Ground state of a quantum graph with two independent loops and five Dirichlet ends

The wires are AB, AD, BC, CG, DE, DG, DH, EF, EH, AO, BO, CO, GO, HO of length 1. On each, the Hamiltonian is −d²/dx². At an end marked O, ψ = 0. At the vertices A to H, ψ is continuous and its outgoing slopes add up to zero. Bound the lowest level λ₁.

Bounds are rounded outwards (lower ones down, upper ones up), and the tabulated energies are rounded up. Gaps come from the printed bounds.

The total length is 14, and cutting EF would isolate a part from O, so rearrangement onto an interval with one free end gives λ₁ ≥ π²/784 ≥ 0.0125.

The torsion function w solves −w″ = 1. Its vertex values, named after the vertices, obey Σ(own − neighbour's)/ℓ = Σℓ/2, summed over a vertex's wires, of lengths ℓ:

6A − 2B − 2D = 3
−2A + 6B − 2C = 3
−2B + 6C − 2G = 3
−A + 4D − E − G − H = 2
−2D + 6E − 2F − 2H = 3
−2E + 2F = 1
−2C − 2D + 6G = 3
−2D − 2E + 6H = 3

So (A, B, C, D, E, F, G, H) = (23, 19, 19, 35, 43, 48, 23, 31)/10.

wire | ℓ | w, with x from the first end | maximum | ∫w | ∫w²
AB | 1 | 23/10 + x/10 − x²/2 | 2.305 at x = 1/10 | 2.1833 | 4.78
AD | 1 | 23/10 + 17x/10 − x²/2 | 7/2 at D | 2.9833 | 9.02
BC | 1 | 19/10 + x/2 − x²/2 | 81/40 at x = 1/2 | 1.9833 | 3.94
CG | 1 | 19/10 + 9x/10 − x²/2 | 2.305 at x = 9/10 | 2.1833 | 4.78
DE | 1 | 7/2 + 13x/10 − x²/2 | 43/10 at E | 3.9833 | 15.92
DG | 1 | 7/2 − 7x/10 − x²/2 | 7/2 at D | 2.9833 | 9.02
DH | 1 | 7/2 + x/10 − x²/2 | 3.505 at x = 1/10 | 3.3833 | 11.46
EF | 1 | 43/10 + x − x²/2 | 24/5 at F | 139/30 | 21.49
EH | 1 | 43/10 − 7x/10 − x²/2 | 43/10 at E | 3.7833 | 14.44
AO | 1 | 23/10 − 9x/5 − x²/2 | 23/10 at A | 37/30 | 1.96
BO | 1 | 19/10 − 7x/5 − x²/2 | 19/10 at B | 31/30 | 1.37
CO | 1 | 19/10 − 7x/5 − x²/2 | 19/10 at C | 31/30 | 1.37
GO | 1 | 23/10 − 9x/5 − x²/2 | 23/10 at G | 37/30 | 1.96
HO | 1 | 31/10 − 13x/5 − x²/2 | 31/10 at H | 49/30 | 3.47

For a positive function, the least value of −w″/w is a lower bound (Barta), so λ₁ ≥ 1/max w ≥ 0.2083. As a trial state, w gives λ₁ ≤ ∫w/∫w² ≈ 34.27/105.0, at most 0.3264.

Grounding one more vertex (ψ = 0 there) gives a lowest level of at most λ₂. The new torsion function peaks at 3.931 for A, 4.432 for B, 4.432 for C, 2 for D, 13/8 for E, 2.410 for F, 3.931 for G and 43/18 for H. With E grounded it has A = 3/2, B = 3/2, C = 3/2, D = 3/2, F = 1/2, G = 3/2, H = 1 and peaks on AB, on AD, on BC, on CG and on DG, so Barta gives λ₂ ≥ 0.615.

With more digits, the energy of w is 34.2667/104.987 ≈ 0.32639, and its variance is 14/104.987 − 0.32639² ≈ 0.02682. Temple's bound is 0.32639 − 0.02682/(0.615 − 0.32639), so λ₁ ≥ 0.2334, above Barta's 0.2083. Each further step solves −v″ = w and replaces w by v. The table gives its energy and variance, and Temple's bound both with λ₂ ≥ 0.615 and with λ₂ ≥ 0.919, which an exact count of levels proves.

step | upper | variance | lower, with 0.615 | with 0.919 | smaller gap/upper | time so far
1 | 0.3264 | 0.02682 | 0.2334 | 0.2811 | 14% | <1 ms
2 | 0.3080 | 0.00136 | 0.3035 | 0.3057 | 0.75% | 2 ms
3 | 0.30605 | 0.00015 | 0.30556 | 0.30580 | 0.082% | 3 ms
4 | 0.3058302 | 1.64×10⁻⁵ | 0.305777 | 0.305803 | 0.0089% | 5 ms